Weighted clusters for the spin-1/2 Heisenberg model in a field on a modulated honeycomb lattice, J = (0.3, 1, 0.4), h = 0.6

Spins 1/2 sit on an infinite honeycomb lattice with a periodic pattern of couplings. Its 2D cell has four sites (A1, A2, B1, B2), and A2(−1,0) is A2 shifted by (−1,0) cells. Each cell's six bonds form three symmetry classes:
class 1, J₁ = 0.3: A1–A2, A1–A2(−1,0) (making chains)
class 2, J₂ = 1: B1–B2, B1–B2(−1,0) (making chains)
class 3, J₃ = 0.4: A1–B1, A2–B2(0,1) (making dimers)
H = Σ J Sᵢ·Sⱼ − h Σ Sᶻᵢ counts each bond once, with h = 0.6 and ħ = 1. Bound the ground-state energy per site, e.

Bounds are rounded outwards (lower ones down, upper ones up), and the levels in the term-by-term sum down. Unless stated otherwise, gaps and percentages come from the printed numbers.

Let c₁, c₂, c₃ be the means of ⟨S·S⟩ over each class and m(A), m(B) those of ⟨Sᶻ⟩ over each letter's sites. Then e = 0.15 c₁ + 0.5 c₂ + 0.2 c₃ − 0.3 m(A) − 0.3 m(B). Let each bond take the field 0.6 |J| from an A site and 0.25 |J| from a B site. One bond splits by its total Sᶻ, with levels −0.225, 0.075, −0.105, 0.255 in class 1; −0.75, 0.25, 0, 0.5 in class 2; −0.1 ± √0.0449, −0.07, 0.27 in class 3. Term by term, e ≥ −(1/2) × 0.225 − (1/2) × 0.75 − (1/2) × 0.3119 > −0.6435.

Any state bounds e from above. These repeat a unit along the given cell vectors, perhaps with commuting or disjoint gates on top, so that interval arithmetic can evaluate them on the infinite lattice.
optimized unit | repeated by | e ≤
four unentangled spins | (1,0) (0,1) | −0.2791
four spins with 6 commuting gates exp(−iθSᶻSᶻ), one a bond, in local axes | (1,0) (0,1) | −0.3508
one 16-site cluster | (3,−1) (1,1) | −0.3518
one 16-site cluster joined by two 4-site, two 3-site and one 2-site gate | (3,−1) (1,1) | −0.3631

For Anderson's cluster bound, spread one cell's total couplings, 0.6 for c₁, 2 for c₂, 0.8 for c₃, −1.2 for m(A) and −1.2 for m(B), over the matching terms in a cluster, to make an operator W. Averaged over its symmetry copies, ⟨W⟩ = 4e in the ground state, so e ≥ λ/4 for its lowest eigenvalue λ. The weights can be tuned, and other terms added with weights that cancel over equivalent places, since neither changes that average. These are five of 38 clusters tried with tuned weights, each the best trade-off of bound and simplicity in its size range, except IV, picked as a weaker contrast:
I, B1 with two of its three neighbours and five further sites: B1, B2, B2(−1,0), A2(0,−1), A2(−1,−1), A1(0,−1), B1(1,0), B1(−1,0)
II, B1 with its three neighbours and six further sites: B1, A1, B2, B2(−1,0), A2, A2(−1,0), B1(1,0), B1(−1,0), A2(0,−1), A2(−1,−1)
III, B1 with its three neighbours and eight further sites: B1, A1, B2, B2(−1,0), A2, A2(−1,0), B1(1,0), B1(−1,0), A2(0,−1), A2(−1,−1), B2(1,0), B2(−2,0)
IV, a class-3 bond with its four neighbours and six further sites: A1, B1, A2, A2(−1,0), B2(0,1), B2(−1,1), B1(0,1), B2, B2(−1,0), A2(0,−1), A2(−1,−1), A1(0,−1)
V, B1 with its three neighbours and ten further sites: B1, A1, B2, B2(−1,0), A2, A2(−1,0), B1(1,0), B1(−1,0), A2(0,−1), A2(−1,−1), A1(1,0), A1(−1,0), B2(1,0), B2(−2,0)

The table has certified lower bounds on e, with the number of free weights in brackets. The gap is from a row's best bound to the best trial state's energy, relative to that energy's magnitude, 0.3631.
cluster | sites | bonds by class | equal weights | tuned weights | added pair terms | added three-site terms | gap | seconds
I | 8 | 2+4+2 | −0.4299 | −0.3910 (4) | −0.3861 (10) | −0.3851 (23) | 6.1% | 1
II | 10 | 2+4+3 | −0.4688 | −0.3844 (6) | −0.3799 (22) | −0.3789 (71) | 4.4% | 6
III | 12 | 2+6+3 | −0.4329 | −0.3807 (8) | −0.3773 (38) | −0.3762 (176)* | 3.6% | 48
IV | 12 | 4+4+5 | −0.4249 | −0.3995 (10) | −0.3906 (40) | −0.3886 (148)* | 7.0% | 51
V | 14 | 4+6+5 | −0.4061 | −0.3763 (11) | −0.3724 (59) | not run | 2.6% | 36
A * marks a search that stopped early. On V, tuned weights close 69% of the gap from −0.4061 and added pair terms 9.1%.

Number the sites of V from 1 to 14. Each row's terms share its weight evenly.
for | terms | equal weight | mean in a ground state of that W | tuned weight
c₁ | 2–5, 2–6 | 0.3 | −0.372 | 0.42
c₁ | 5–11, 6–12 | 0.3 | −0.051 | 0.18
c₂ | 1–3, 1–4 | 2/3 | −0.424 | 1.13
c₂ | 3–7, 4–8 | 2/3 | −0.391 | 0.66
c₂ | 7–13, 8–14 | 2/3 | −0.495 | 0.21
c₃ | 1–2 | 0.16 | −0.209 | 0.36
c₃ | 3–9, 4–10 | 0.32 | 0.018 | 0.27
c₃ | 7–11, 8–12 | 0.32 | −0.257 | 0.17
m(A) | 2 | −6/35 | 0.106 | −0.47
m(A) | 5, 6 | −12/35 | 0.237 | −0.44
m(A) | 9, 10 | −12/35 | 0.482 | −0.1
m(A) | 11, 12 | −12/35 | 0.402 | −0.19
m(B) | 1 | −6/35 | −0.053 | −0.39
m(B) | 3, 4 | −12/35 | 0.185 | −0.5
m(B) | 7, 8 | −12/35 | −0.135 | −0.26
m(B) | 13, 14 | −12/35 | 0.303 | −0.05
Equal weights let m(B) be −0.135 on site 7 but 0.303 on the equivalent site 13. Tuning gives these two terms the weights −0.13 and −0.025, and both means become 0.056 in a mixture of the tuned W's lowest states. For total Sᶻ = 0, 1, 2, 3, 4, W's lowest levels are −1.4399, −1.4853, −1.5051, −1.5045, −1.4763, and no other sector goes below the least of them. With these rounded weights, interval Cholesky factorization proves W ≥ −1.5051, so e ≥ −0.3763.

That optimum still tells apart operators that the lattice makes equivalent. Added terms equalize the sets (a), (b) and (c) in turn, each the best of up to four tried, using nine of the 48 further free weights.
set | added terms | mean just before its turn | weight
(a) | SˣSˣ + SʸSʸ on 1–11, 1–12 | −0.125 | 0.093
(a) | SˣSˣ + SʸSʸ on 2–7, 2–8 | −0.133 | 0.06
(a) | SˣSˣ + SʸSʸ on 3–10, 4–9 | −0.142 | −0.052
(a) | SˣSˣ + SʸSʸ on 9–13, 10–14 | −0.225 | −0.101
(b) | SˣSˣ + SʸSʸ on 1–9, 1–10 | 0.135 | −0.058
(b) | SˣSˣ + SʸSʸ on 2–3, 2–4 | 0.137 | −0.073
(b) | SˣSˣ + SʸSʸ on 3–11, 4–12 | 0.143 | 0.023
(b) | SˣSˣ + SʸSʸ on 7–9, 8–10 | 0.141 | 0.004
(b) | SˣSˣ + SʸSʸ on 11–13, 12–14 | 0.196 | 0.104
(c) | SˣSˣ + SʸSʸ on 2–11, 2–12 | 0.163 | −0.143
(c) | SˣSˣ + SʸSʸ on 5–6 | 0.191 | 0.147
(c) | SˣSˣ + SʸSʸ on 9–10 | 0.158 | −0.004
The 16 earlier weights are now 0.556, 0.044, 1.085, 0.669, 0.246, 0.356, 0.257, 0.187, −0.672, −0.346, −0.058, −0.124, −0.394, −0.479, −0.284, −0.043. With this rounding, W ≥ −1.4921, so e ≥ −0.3731, a gain of 0.0032. With unrounded weights, the three steps bring 57%, 25% and 18% of the gain. The table's −0.3724 comes from a separate certificate, with all 59 free weights tuned to seven decimals.

The best lower bound is the table's entry for V with added pair terms, whose certificate isn't printed. So −0.3724 ≤ e ≤ −0.3631, which is 0.0840 to 0.0933 below the unentangled state's −0.2791. Diagonalizing 16 sites with periods (2,1) (2,−1) gives an uncertified −0.3698.
uncertified mean | optimum of cluster V | best trial state | difference × coefficient in e
c₁ | −0.1484 | −0.1100 | 0.0058
c₂ | −0.4085 | −0.4011 | 0.0037
c₃ | −0.2153 | −0.1967 | 0.0037
m(A) | 0.2817 | 0.2946 | −0.0039
m(B) | 0.0609 | 0.0614 | −0.0002
The last column adds up to 0.0091, which differs from cluster V's gap of 0.0093 owing to rounding.

Retuning cluster III, without added terms, at other values of h gives these bounds, beside some of its uncertified means:
h | e ≥ | m(A) | m(B)
0 | −0.3361 | 0.00 | 0.00
0.2 | −0.3410 | 0.08 | 0.02
0.4 | −0.3566 | 0.16 | 0.04
0.8 | −0.4181 | 0.39 | 0.08
1 | −0.4720 | 0.46 | 0.10
1.4 | −0.5917 | 0.49 | 0.16
Used as a trial state at another h, the original ground state has energy e + (−0.5 m(A) − 0.5 m(B))(h − 0.6), which can't be below that row's bound. Since e ≤ −0.3631, h = 1 gives 0.5 m(A) + 0.5 m(B) ≤ (−0.4720 + 0.3631)/(−0.4) ≤ 0.273 and h = 0.2 gives 0.5 m(A) + 0.5 m(B) ≥ (−0.3410 + 0.3631)/0.4 ≥ 0.055.